A wire network of six cells at flux 1/2 per square

· · 1 2 · ·
· 3 4 2 2 2
· · 5 5 · 2
6 6 6 · · ·

Equal digits mark the unit squares of one cell, and thin wires follow the cells' outlines. With f = 1/2 flux quanta per square, bound the lowest eigenvalue λ of (−i d/ds − a)², where a is the vector potential along a wire and junctions are Kirchhoff. In a superconductor, λ sets the Little–Parks shift of Tc.

Bounds are rounded outwards (lower ones down, upper ones up). Percentages come from the printed bounds.

From the picture's lower left corner, the junctions are at A(3, 4), B(2, 3), C(3, 3), D(2, 2), E(3, 2), F(4, 2), G(2, 1), H(3, 1). A ring of length P whose flux is δ from an integer costs at least (2πδ/P)². Share out each wire's kinetic energy among rings:

cells enclosed | wires | P | flux | level | share | share×level ≥
1 | AB AC BC | 4 | 1/2 | π²/16 | 1/10 | 0.0616
2 | AC AF CE EF | 12 | 5/2 | π²/144 | 3/5 | 0.0411
3 | BD BD′ | 4 | 1/2 | π²/16 | 1/10 | 0.0616
4 | BC BD CE DE | 4 | 1/2 | π²/16 | 1/10 | 0.0616
6 | GH GH′ | 8 | 3/2 | π²/64 | 2/5 | 0.0616
4, 5 | BC BD CE DG EF FH GH | 8 | 3/2 | π²/64 | 3/10 | 0.0462
1, 2, 4 | AB AF BD DE EF | 14 | 7/2 | π²/196 | 1/10 | 0.0050
1, 2, 4, 5 | AB AF BD DG FH GH | 16 | 9/2 | π²/256 | 3/10 | 0.0115

No wire's shares may exceed 1 in all, and each wire collects share×level from every ring through it. The phase θ is for later.

wire | cells beside it | ℓ | θ = 2πf∫x dy | share used | cost per probability
AB | 1 | 2 | −2π | 1/2 | 0.0616 + 0.0050 + 0.0115 = 0.0781
AC | 1, 2 | 1 | −3π | 7/10 | 0.0616 + 0.0411 = 0.1027
AF | 2 | 9 | −11π | 1 | 0.0411 + 0.0050 + 0.0115 = 0.0576
BC | 1, 4 | 1 | 0 | 1/2 | 0.0616 + 0.0616 + 0.0462 = 0.1694
BD | 3, 4 | 1 | −2π | 9/10 | 0.0616 + 0.0616 + 0.0462 + 0.0050 + 0.0115 = 0.1859
BD′ | 3 | 3 | −π | 1/10 | 0.0616
CE | 2, 4 | 1 | −3π | 1 | 0.0411 + 0.0616 + 0.0462 = 0.1489
DE | 4, 5 | 1 | 0 | 1/5 | 0.0616 + 0.0050 = 0.0666
DG | 5 | 1 | −2π | 3/5 | 0.0462 + 0.0115 = 0.0577
EF | 2, 5 | 1 | 0 | 1 | 0.0411 + 0.0462 + 0.0050 = 0.0923
FH | 5 | 2 | −4π | 3/5 | 0.0462 + 0.0115 = 0.0577
GH | 5, 6 | 1 | 0 | 1 | 0.0616 + 0.0462 + 0.0115 = 0.1193
GH′ | 6 | 7 | 3π | 2/5 | 0.0616

The cheapest wire bounds the whole, so λ ≥ 0.0576, set by AF. From above, London's trial state has constant modulus. If its phase winds (0, 3, 0, 1, 1, 1) times around the cells, its loop currents 2πj obey Kirchhoff's equations, with lengths as resistances and winding − flux as the source:

4j₁ − j₂ − j₄ = −1/2
−j₁ + 12j₂ − j₄ − j₅ = 3 − 5/2
4j₃ − j₄ = −1/2
−j₁ − j₂ − j₃ + 4j₄ − j₅ = 1 − 1/2
−j₂ − j₄ + 6j₅ − j₆ = 1 − 1
−j₅ + 8j₆ = 1 − 3/2

Thus j ≈ (−0.091870, 0.042505, −0.102496, 0.090014, 0.011918, −0.061010), and Σj×(right side) ≈ 0.1939. Times 4π², over the total length 31, this gives λ ≤ 0.2470. The windings (0, 3, 0, 1, 1, 2) give the next-lowest value, 0.2545.

Solving on each wire gives an exact count. The levels below k² number Σ⌊kℓ/π⌋ plus the negative pivots of the Hermitian matrix with diagonal Σ cot kℓ and off-diagonals −Σexp(iθ)/sin kℓ.

Here every kℓ is below π, so only the pivots count.

k | pivots, A to H | count
0.2816 | 3.60, 8.41, 6.42, 10.6, 7.30, 1.28, 4.99, 0.014 | 0
0.2817 | 3.60, 8.41, 6.41, 10.6, 7.30, 1.27, 4.98, −0.0080 | 1

The count gives 0.079298 ≤ λ ≤ 0.079355. The rings reach 73% of that upper bound, and London's exceeds it by 211%.

The three methods at this and other fields:

flux f | rings' bound, best shares | λ | London's bound | windings
1/16 | 0.0263 | 0.0356 to 0.0357 | 0.0373 | (0, 0, 0, 0, 0, 0)
1/8 | 0.0313 | 0.0575 to 0.0576 | 0.0774 | (0, 1, 0, 0, 0, 0)
3/16 | 0.0385 | 0.0633 to 0.0634 | 0.123 | (0, 1, 0, 0, 0, 1)
1/4 | 0.0419 | 0.0725 to 0.0726 | 0.156 | (0, 1, 0, 0, 1, 1)
3/8 | 0.0190 | 0.0586 to 0.0587 | 0.200 | (0, 2, 0, 1, 1, 1)
1/2 | 0.0583 | 0.079298 to 0.079355 | 0.247 | (0, 3, 0, 1, 1, 1)